Weighted clusters for the spin-1/2 Heisenberg model on the frustrated bilayer Lieb lattice, J = (1, 0.8, 0.3, 1)

Spins 1/2 sit on the infinite frustrated bilayer Lieb lattice. Its 2D cell has six sites (A1, A2, B1 to B4), and B1(0,−1) is B1 shifted by (0,−1) cells. Each cell's 19 bonds form four symmetry classes:
class 1, J₁ = 1: A1–B1, A1–B1(0,−1), A1–B4, A1–B4(−1,0), A2–B2, A2–B2(0,−1), A2–B3, A2–B3(−1,0) (in a layer, making separate nets)
class 2, J₂ = 0.8: A1–A2 (rungs, making dimers)
class 3, J₃ = 0.3: B1–B2, B3–B4 (rungs, making dimers)
class 4, J₄ = 1: A1–B2, A1–B2(0,−1), A1–B3, A1–B3(−1,0), A2–B1, A2–B1(0,−1), A2–B4, A2–B4(−1,0) (diagonals between the layers, making separate nets)
H = Σ J Sᵢ·Sⱼ counts each bond once, with ħ = 1. Bound the ground-state energy per site, e.

Bounds are rounded outwards (lower ones down, upper ones up), and a tiny safety margin can shift even round values. Gaps and percentages come from the printed numbers.

Let c₁, c₂, c₃, c₄ be the means of ⟨S·S⟩ over each class. Then e = (4/3)c₁ + (2/15)c₂ + 0.1 c₃ + (4/3)c₄. Adding angular momenta shows 4c₁ + 4c₄ ≥ −5/2 on an eight-arm star, c₁ + c₂ + c₄ ≥ −3/4 on a triangle (A1, A2, B2) and c₁ + c₃ + c₄ ≥ −3/4 on a triangle (A1, B1, B2). Multiplying by 0.275, 2/15 and 0.1 and summing gives e ≥ −0.8625.

Any state bounds e from above. These repeat a unit along the given cell vectors, perhaps with commuting or disjoint gates on top, so that interval arithmetic can evaluate them on the infinite lattice.
optimized unit | repeated by | e ≤
six unentangled spins | (1,0) (0,1) | −0.6083
six spins with 19 commuting gates exp(−iθSᶻSᶻ), one a bond, in local axes | (1,0) (0,1) | −0.7283
one 12-site cluster | (1,1) (1,−1) | −0.6930
one 16-site and one 8-site cluster joined by four 4-site gates | (2,−2) (1,1) | −0.7280

For Anderson's cluster bound, spread one cell's total couplings, 8 for c₁, 0.8 for c₂, 0.6 for c₃ and 8 for c₄, over the matching terms in a cluster, to make an operator W. Averaged over its symmetry copies, ⟨W⟩ = 6e in the ground state, so e ≥ λ/6 for its lowest eigenvalue λ. The weights can be tuned, and other terms added with weights that cancel over equivalent places, since neither changes that average. These are six of 48 clusters tried with tuned weights, each the best trade-off of bound and simplicity in its size range, except IV, picked as a weaker contrast:
I, a class-3 bond with its four neighbours: B1, B2, A1, A2, A1(0,1), A2(0,1)
II, a triangle with five of its nine neighbours: A1, A2, B2, B1(0,−1), B3, B3(−1,0), B4, B4(−1,0)
III, a class-2 bond with its eight neighbours: A1, A2, B1, B2, B3, B4, B1(0,−1), B2(0,−1), B3(−1,0), B4(−1,0)
IV, a class-3 bond with its four neighbours and four further sites: B1, B2, A1, A2, A1(0,1), A2(0,1), B1(0,1), B1(0,−1), B2(0,1), B2(0,−1)
V, a triangle with eight of its nine neighbours and one further site: A1, B1, B2, A2, B1(0,−1), B2(0,−1), A1(0,1), B4, B4(−1,0), B3, B3(−1,0), A2(0,−1)
VI, a tetrahedron with its eight neighbours and four further sites: A1, A2, B1, B2, A1(0,1), A2(0,1), B1(0,−1), B2(0,−1), B3, B4, B3(−1,0), B4(−1,0), A1(1,0), A1(−1,0), A2(1,0), A2(−1,0)

The table has certified lower bounds on e, with the number of free weights in brackets. The gap is from a row's best bound to the best trial state's energy, relative to that energy's magnitude, 0.7283.
cluster | sites | bonds by class | equal weights | tuned weights | added pair terms | added four-site terms | gap | seconds
I | 6 | 4+2+1+4 | −0.9417 | none free | none free | none free | 29% | <0.1
II | 8 | 6+1+2+6 | −0.8306 | −0.8306 (2) | −0.8306 (3) | −0.8306 (13) | 14% | 0.3
III | 10 | 8+1+4+8 | −0.7751 | none free | none free | none free | 6.4% | 0.2
IV | 10 | 8+2+3+8 | −0.9134 | −0.8994 (3) | none free | −0.8992 (13) | 23% | 0.2
V | 12 | 10+1+4+10 | −0.8320 | −0.7751 (7) | −0.7751 (12) | −0.7751 (140) | 6.4% | 1
VI | 16 | 14+4+4+14 | −0.8769 | −0.7751 (12) | −0.7751 (24) | not run | 6.4% | 20
The 8 sites of II beat the 10 of IV by 0.0686.

Number the sites of III from 1 to 10. Equal weights put 1 for c₁ on 1–3, 1–6, 1–7, 1–10, 2–4, 2–5, 2–8, 2–9; 0.8 for c₂ on 1–2; 0.15 for c₃ on 3–4, 5–6, 7–8, 9–10; 1 for c₄ on 1–4, 1–5, 1–8, 1–9, 2–3, 2–6, 2–7, 2–10. For total Sᶻ = 1, 2, 3, 4, 5, W's lowest levels are −4.6500, −4.6500, −4.6500, −0.6500, 4.3500, and no other sector goes below the least of them. Interval Cholesky factorization proves W ≥ −4.6501, so e ≥ −0.7751.

So −0.7751 ≤ e ≤ −0.7283, which is 0.1200 to 0.1668 below the unentangled state's −0.6083. Diagonalizing 18 sites with periods (1,1) (1,−2) gives an uncertified −0.7610.
uncertified mean | optimum of cluster III | best trial state | difference × coefficient in e
c₁ | −0.3125 | −0.2950 | 0.0233
c₂ | 0.2500 | 0.2500 | 0.0000
c₃ | 0.2500 | 0.2500 | 0.0000
c₄ | −0.3125 | −0.2950 | 0.0233
The last column adds up to 0.0466, which differs from cluster III's gap of 0.0468 owing to rounding.

Reusing cluster III, without added terms, at other values of J₃ gives these bounds, beside its uncertified means:
J₃ | e ≥ | c₁ | c₂ | c₃ | c₄
−0.3 | −0.8251 | −0.31 | 0.25 | 0.25 | −0.31
−0.1 | −0.8084 | −0.31 | 0.25 | 0.25 | −0.31
0.1 | −0.7917 | −0.31 | 0.25 | 0.25 | −0.31
0.5 | −0.7584 | −0.31 | 0.25 | 0.25 | −0.31
0.7 | −0.7417 | −0.31 | 0.25 | 0.25 | −0.31
1.1 | −0.7084 | −0.31 | 0.25 | 0.25 | −0.31
Used as a trial state at another J₃, the original ground state has energy e + ((1/3)c₃)(J₃ − 0.3), which can't be below that row's bound. Since e ≤ −0.7283, J₃ = 1.1 gives c₃ ≥ (−0.7084 + 0.7283)/(4/15) ≥ 0.074.